Critical couplings of the tail 1/r⁸ with interior 3 in four dimensions, from Birman–Schwinger traces

In the continuum in four dimensions, H = −∇² − g v(r) (ħ = 1, mass ½), with v(r) = 3 for r < 1 and v(r) = 1/r⁸ beyond. Bound states with ℓ = 0 appear at couplings g₁ < g₂ < …. Bound the first two from the sums Tₙ = Σⱼ gⱼ⁻ⁿ, then repeat for ℓ = 1 and for ℓ = 2.

Bounds are rounded outwards (lower ones down, upper ones up). Percentages come from the printed numbers.

At zero energy and r < 1 the radial function is f, with f″ + 3f′/r = −g v f and f(0) = 1, and for r > 1 the decaying radial function is h/r², with h″ − h′/r = −g v h and h(∞) = 1. They match when the Jost function D(g) = f h + (f′h − f h′)/2, at r = 1, vanishes. In f = Σ(−g)ⁿfₙ and h = Σ(−g)ⁿhₙ, each order multiplies by v and then turns r^p into r^(p+2)/((p + 2)(p + 4)) inside, and r^(−p) into r^(2−p)/((p − 2)p) outside. With D = Σ(−g)ⁿdₙ:

f₁ = 3r²/8 and h₁ = 1/(48r⁶), so at r = 1, f₁ = 3/8, f₁′ = 3/4, h₁′ = −1/8
d₁ = 3/4 + 1/12 = 5/6 ≈ 0.8333333
f₂ = 3r⁴/64 and h₂ = 1/(8064r¹²), so at r = 1, f₂ = 3/64, f₂′ = 3/16, h₂′ = −1/672
d₂ = 9/64 + 5/128 + 1/1152 = 13/72 ≈ 0.1805556
f₃ = 3r⁶/1024 and h₃ = 1/(2903040r¹⁸), so at r = 1, f₃ = 3/1024, f₃′ = 9/512, h₃′ = −1/161280
d₃ = 3/256 + 3/512 + 1/2688 + 1/290304 = 1303/72576 ≈ 0.01795359
d₄ = 143569/139345920, d₅ ≈ 0.00003861975, d₆ ≈ 1.021681×10⁻⁶

Decimals are shown rounded, and later steps use unrounded values. D is the determinant Π(1 − g/gⱼ) of a positive kernel, so T₁ = d₁, T₂ = d₁T₁ − 2d₂, and so on by Newton's identities:

T₂ = 25/36 − 13/36 = 1/3 ≈ 0.3333333
T₃ = 5/18 − 65/432 + 1303/24192 = 487/2688 ≈ 0.1811756
T₄ = 2435/16128 − 13/216 + 6515/435456 − 143569/34836480 = 43711/430080 ≈ 0.1016346
T₅ ≈ 0.05730226, T₆ ≈ 0.03233657

Positivity means Tₙ^(−1/n) < g₁ < Tₙ₋₁/Tₙ. By Bonferroni's inequalities, the first zero of D cut off at order n is a lower bound for odd n and an upper one for even n. A validated node count gives 1.77169046 < g₁ < 1.77169047, and brackets give each printed bound's relative error, from the middle of that interval.

n | Tₙ^(−1/n) | Tₙ₋₁/Tₙ | zero at order n
1 | 1.20 (32%) | none | 1.20 (32%)
2 | 1.732 (2.2%) | 2.50 (41%) | none
3 | 1.7672 (0.25%) | 1.840 (3.9%) | 1.745 (1.5%)
4 | 1.77108 (0.034%) | 1.783 (0.64%) | 1.7736 (0.11%)
5 | 1.771599 (0.0052%) | 1.7737 (0.11%) | 1.771601 (0.0050%)
6 | 1.771676 (0.00082%) | 1.77206 (0.021%) | 1.7716937 (0.00018%)

Four traces also define a 2×2 Ritz problem, (T₁ − gT₂)(T₃ − gT₄) = (T₂ − gT₃)², or g² − (878010/38063)g + 1440320/38063 = 0. Its roots G₁ ≈ 1.7774 and G₂ ≈ 21.290 give g₁ ≤ 1.7774, 2.0 times closer than T₃/T₄, and g₂ ≤ 21.3. Taking G₂⁻⁴ ≈ 4.87×10⁻⁶ out of T₄ raises that trace's bound from 1.771085 to g₁ ≥ 1.771107, which removes 3.6% of its error. Taking G₁⁻² ≈ 0.31654 out of T₂ gives g₂ ≥ 7.71, which is 17% below the node count's g₂ ≈ 9.2883.

For ℓ = 1, the divisors are (p + 2)(p + 6) and (p − 2)(p + 2), and D = f h + (f′h − f h′)/4:
f₁ = r²/4 and h₁ = 1/(60r⁶), so at r = 1, f₁ = 1/4, f₁′ = 1/2, h₁′ = −1/10
d₁ = 3/8 + 1/24 = 5/12 ≈ 0.4166667
f₂ = 3r⁴/128 and h₂ = 1/(11520r¹²), so at r = 1, f₂ = 3/128, f₂′ = 3/32, h₂′ = −1/960
d₂ = 3/64 + 1/80 + 1/2880 = 43/720 ≈ 0.05972222
f₃ = 3r⁶/2560 and h₃ = 1/(4561920r¹⁸), so at r = 1, f₃ = 3/2560, f₃′ = 9/1280, h₃′ = −1/253440
d₃ = 3/1024 + 7/5120 + 1/10240 + 1/829440 = 1823/414720 ≈ 0.004395737
d₄ = 217321/1094860800
T₂ = 25/144 − 43/360 = 13/240 ≈ 0.05416667
T₃ = 13/576 − 43/1728 + 1823/138240 = 167/15360 ≈ 0.01087240
T₄ = 167/36864 − 559/172800 + 1823/995328 − 217321/273715200 = 7883/3379200 ≈ 0.002332801
Then g² − (4970880/105769)g + 195.8199 = 0, so 4.5503 ≤ g₁ ≤ 4.621 and, from T₂, 11.6 ≤ g₂ ≤ 42.4.

For ℓ = 2, the divisors are (p + 2)(p + 8) and (p − 2)(p + 4), and D = f h + (f′h − f h′)/6:
f₁ = 3r²/16 and h₁ = 1/(72r⁶), so at r = 1, f₁ = 3/16, f₁′ = 3/8, h₁′ = −1/12
d₁ = 1/4 + 1/36 = 5/18 ≈ 0.2777778
f₂ = 9r⁴/640 and h₂ = 1/(15552r¹²), so at r = 1, f₂ = 9/640, f₂′ = 9/160, h₂′ = −1/1296
d₂ = 3/128 + 7/1152 + 1/5184 = 77/2592 ≈ 0.02970679
f₃ = 3r⁶/5120 and h₃ = 1/(6718464r¹⁸), so at r = 1, f₃ = 3/5120, f₃′ = 9/2560, h₃′ = −1/373248
d₃ = 3/2560 + 1/1920 + 5/124416 + 1/1679616 = 7279/4199040 ≈ 0.001733491
d₄ = 311873/4837294080
T₂ = 25/324 − 77/1296 = 23/1296 ≈ 0.01774691
T₃ = 115/23328 − 385/46656 + 7279/1399680 = 2629/1399680 ≈ 0.001878286
T₄ = 2629/5038848 − 1771/3359232 + 7279/15116544 − 311873/1209323520 = 87949/403107840 ≈ 0.0002181773
Then g² − 79.27291g + 601.1179 = 0, so 8.228 ≤ g₁ ≤ 8.50 and, from T₂, 16.0 ≤ g₂ ≤ 70.8.

In these two cases node counts give g₁ ≈ 4.5599 and 8.2716, and g₂ ≈ 15.217 and 22.132, so g₂/g₁ goes from 5.24 to 3.34 and 2.68. Bargmann's 1/T₁ now falls short of g₁ by 47% and 56%, and T₂^(−1/2) by 5.8% and 9.2%. These intervals don't order the second ℓ = 0 level and the first ℓ = 2 level, which the node count puts at g ≈ 9.2883 and 8.2716.